Magnetization steps of spins 1 on an octagonal bipyramid

All 10 sites have spin s = 1. H = Σ J Sᵢ·Sⱼ over 24 bonds:
J = 1 on the path 1–2–…–9, 1–8, 1–9, 1–10, 2–9, 2–10, 3–9, 3–10, 4–9, 4–10, 5–9, 5–10, 6–9, 6–10, 7–9, 7–10, 8–10
Bound the lowest energy E(S) of each total spin. With M the total Sᶻ, which M are provably the ground state's in H − hM?

Bounds on E(S) are rounded outwards (lower ones down, upper ones up). Gaps, steps and percentages come from the printed numbers.

The polarized state has E(10) = 24×1 = 24. A magnon Σ uᵢS⁻ᵢ lowers this by ε if εuᵢ = Σⱼ J sⱼ(uᵢ − uⱼ). Here Σⱼ J sⱼ is 4 on {1…8} and 8 on {9,10}, which leads to ε(ε − 4)²(ε − 6)(ε − 8)(ε − 10)(ε² − 8ε + 14)² = 0. The largest ε is 10. With each spin split into 2s spins 1/2, magnons are bosons whose hard cores and SᶻSᶻ repulsion (J > 0) only raise the energy, so E(10 − k) ≥ 24 − 10k, and ε is the saturation field. A mode with this ε has u = 1 on {1…8} and −4 on {9,10}.

For S = 6, split H − (48/7)M into solvable pieces and their symmetry images, whose minima add up to a lower bound. S(A) sums the spins on the sites A, and a ⊗ b → c gives the sizes of two spins and of their sum. M′ is a piece's own M:
  (5/7) S₁·S₂ − (10/7)M′ is least at 1 ⊗ 1 → 1: (5/7)×(−1) − (10/7)×1 = −15/7; likewise S₁·S₈, S₂·S₃, S₃·S₄, S₄·S₅, S₅·S₆, S₆·S₇ and S₇·S₈
  (1/14) S(1,2,9)² − (2/7)M′ is least at spin 1: (1/14)×2 − (2/7)×1 = −1/7 [16 images]
  (1/7) S(9,10)·S(1,2,4,5,7) − (4/7)M′ is least at 2 ⊗ 5 → 3: (1/7)×(−12) − (4/7)×3 = −24/7 [8 images]
Bonds in several pieces get their full J: 5/7 + 2×1/7 = 1 on 1–2; 7×1/7 = 1 on 1–9 (and bonds equivalent by symmetry). The pieces' fields total 2×10/7 + 5×4/7 + 4×2/7 = 48/7 on 1…8; 8×4/7 + 8×2/7 = 48/7 on 9, 10. Subtract the squares' s(s+1) terms, 48/7. The sum is −8×15/7 − 16×1/7 − 8×24/7 − 48/7 = −376/7, so at M = S, E(S) ≥ −376/7 + (48/7)S.

A moment bound minimizes ⟨H⟩ requiring only ⟨O†O⟩ ≥ 0 for spin polynomials O of a given degree (at degree 3, scalars and vectors on connected sites), and that S² acts as S(S+1) in the moments used. From degree 2 it also uses two facts about a sector's lowest state: ⟨[H, Sᵢ·Sⱼ×Sₖ]⟩ = 0, and ⟨[O, [H, O]]⟩ ≥ 0 for O = Σ c Sᵢ·Sⱼ. At S = 6 the sizes are 6 (<0.1 s), 76 (<0.1 s) and 474 (0.9 s) moments. Certified bounds on E(S), with the pieces retuned for each S:
S | multiplets | magnons ≥ | pieces ≥ | degree 1 ≥ | degree 2 ≥ | degree 3 ≥ | trial ≤
9 | 9 | 14.000 | 13.200 | −7.001 | 13.999 | 13.999 | 14.000
8 | 45 | 4.000 | 3.130 | −16.001 | 4.999 | 4.999 | 5.001
7 | 155 | −6.000 | −5.334 | −18.584 | −3.001 | −3.001 | −2.999
6 | 405 | −16.000 | −12.572 | −20.666 | −10.001 | −10.001 | −9.999
5 | 837 | −26.000 | −16.667 | −22.246 | −12.240 | −12.003 | −11.999
4 | 1398 | −36.000 | −19.334 | −23.325 | −13.981 | −13.737 | −13.701
3 | 1890 | −46.000 | −22.000 | −23.899 | −15.215 | −14.970 | −14.917
2 | 2025 | −56.000 | −24.000 | −23.965 | −15.936 | −15.703 | −15.638
1 | 1585 | −66.000 | −24.000 | −23.501 | −16.134 | −15.931 | −15.875
0 | 603 | −76.000 | −24.000 | −22.001 | −15.790 | −15.629 | −15.596

Relative to the spectrum's width, about 24 + 15.875 = 39.875, the worst gaps to the trial energies are 151% for magnons (at S = 0), 21% for pieces (at S = 0), 53% for degree 1 (at S = 8), 0.75% for degree 2 (at S = 2) and 0.16% for degree 3 (at S = 2).

M = S is lowest wherever its trial energy − hS is below the lower bound − hS′ of every other spin S′. That proves these steps below saturation:
  M = 1 between h = 0 and −15.703 + 15.875 = 0.172
  M = 2 between h = −15.638 + 15.931 = 0.293 and −14.97 + 15.638 = 0.668
  M = 3 between h = −14.917 + 15.703 = 0.786 and −13.737 + 14.917 = 1.18
  M = 4 between h = −13.701 + 14.97 = 1.269 and −12.003 + 13.701 = 1.698
  M = 5 between h = −11.999 + 13.737 = 1.738 and −10.001 + 11.999 = 1.998
  M = 6 between h = −9.999 + 12.003 = 2.004 and −3.001 + 9.999 = 6.998
  M = 7 between h = −2.999 + 10.001 = 7.002 and 4.999 + 2.999 = 7.998
  M = 8 between h = 5.001 + 3.001 = 8.002 and 14 − 5.001 = 8.999
  M = 9 between h = 14 − 4.999 = 9.001 and 24 − 14 = 10
The widest of these, at 3/5 of the full M, spans 50% of the saturation field. With the upper and lower bounds swapped, the same test shows that S = 0 is never lowest at any h ≥ 0.